The one-dimensional soft-Coulomb model of H₄

Four electrons on a continuous line repel by w(r) = 1/√(r² + 1), in atomic units. Fixed nuclei of charges 1, 1, 1 and 1 at x = −3.75, −2.25, 1.75 and 3.75 attract each with v(x) = −1/√((x + 3.75)² + 1) − 1/√((x + 2.25)² + 1) − 1/√((x − 1.75)² + 1) − 1/√((x − 3.75)² + 1). E is the lowest triplet. Nuclear repulsion is not included.

Bounds, including those on v and orbital energies, are rounded outwards (lower ones down, upper ones up). Gaps come from the printed numbers.

Cutting the line at ±15 with Neumann conditions can only lower E, and v ≥ −0.280 outside. With one, two, three or four electrons out there, their repulsion dropped and the rest bounded as below, the energy is at least −4.018 − 0.280 = −4.298, −3.146 − 2 × 0.280 = −3.706, −1.719 − 3 × 0.280 = −2.559 or −4 × 0.280 = −1.120. So a lower bound for |x| < 15 holds on the whole line, up to −4.298.

At the nuclei, v(−3.75) = −1 − 1/√3.25 − 1/√31.25 − 1/√57.25 = −1.866, v(−2.25) = −1/√3.25 − 1 − 1/√17 − 1/√37 = −1.962, v(1.75) = −1/√31.25 − 1/√17 − 1 − 1/√5 = −1.869 and v(3.75) = −1/√57.25 − 1/√37 − 1/√5 − 1 = −1.744. Inside the cuts, orbitals 1 to 6 have energies of at least −1.719, −1.630, −1.295, −1.112, −0.828, −0.635. Dropping w gives E ≥ −2 × 1.719 − 1.630 − 1.295 = −6.363.

A preliminary trial state gives E ≤ −4.4. Bazley's inequality w ≥ P[P(w + c)⁻¹P]⁻¹P − c holds for any projection P and shift c > 0. If P keeps the orbital products with energy under the cutoff −4.4 + 6c, all others stay at or above −4.4, and a finite matrix gives the bound. Projected singly, the pairs in the orbitals (1,1,2,3), even or odd under exchange, would trade means for harmonic means:
pair | number | ⟨w⟩ | 1/⟨1/(w + 0.05)⟩ − 0.05
(1,1) even | 1 | 0.638 | 0.512
(1,2) odd | 1.5 | 0.282 − 0.066 ≈ 0.216 | 0.198
(1,2) even | 0.5 | 0.282 + 0.066 ≈ 0.348 | 0.249
(1,3) odd | 1.5 | 0.394 − 0.073 ≈ 0.321 | 0.262
(1,3) even | 0.5 | 0.394 + 0.073 ≈ 0.467 | 0.310
(2,3) odd | 1 | 0.412 − 0.081 ≈ 0.331 | 0.264
First order is about −6.363 + 0.638 + 1.5 × 0.216 + 0.5 × 0.348 + 1.5 × 0.321 + 0.5 × 0.467 + 0.331 ≈ −4.181. The cutoff −4.1 keeps 383 triplets and gives −4.424. The best trial state's main configurations in the first eight orbitals have these uncertified weights.
orbitals | energy | in that matrix's lowest state | in the best trial state
(1,1,2,3) | −2 × 1.719 − 1.630 − 1.295 = −6.363 | 0.5606 | 0.5575
(1,1,2,4) | −2 × 1.719 − 1.630 − 1.112 = −6.180 | 0.2181 | 0.2136
(1,1,2,5) | −2 × 1.719 − 1.630 − 0.828 = −5.896 | 0.0770 | 0.0779
(1,2,3,4) | −1.719 − 1.630 − 1.295 − 1.112 = −5.756 | 0.0354 | 0.0355
(1,2,2,4) | −1.719 − 2 × 1.630 − 1.112 = −6.091 | 0.0181 | 0.0185
(1,2,2,3) | −1.719 − 2 × 1.630 − 1.295 = −6.274 | 0.0142 | 0.0124
(1,1,2,6) | −2 × 1.719 − 1.630 − 0.635 = −5.703 | 0.0119 | 0.0120
all others | – | 0.0647 | 0.0726

Rayleigh–Ritz with walls at ±15 gives upper bounds, and gaps are relative to w's effect, 1.95.
c | cutoff | Neumann states | lower | upper | gap | time
0.05 | −4.1 | 383 | −4.424 | −4.410 | 0.72% | 0.25 s
0.2 | −3.2 | 1401 | −4.4168 | −4.4126 | 0.22% | 1.8 s
So −4.4168 ≤ E ≤ −4.4126. The trial state has ⟨Σw⟩ ≈ 1.77 and largest natural occupations 1.952, 1.001, 0.993, 0.043, with 1.05, 1.00, 0.93 and 1.02 electrons nearest to x = −3.75, −2.25, 1.75 and 3.75.

Moving the four nuclei gives:
spacings | nuclear repulsion | that plus E
0.5, 3, 1 | 2.6519 | [−2.369, −2.355]
1, 3.5, 1.5 | 2.1140 | [−2.5862, −2.5764]
1.5, 4, 2 | 1.719898 | [−2.6970, −2.6927]
2, 4.5, 2.5 | 1.4394 | [−2.7342, −2.7247]
3, 5.5, 3.5 | 1.0802 | [−2.7096, −2.7053]
So along this path the total has a local minimum between (1.5, 4, 2) and (3, 5.5, 3.5).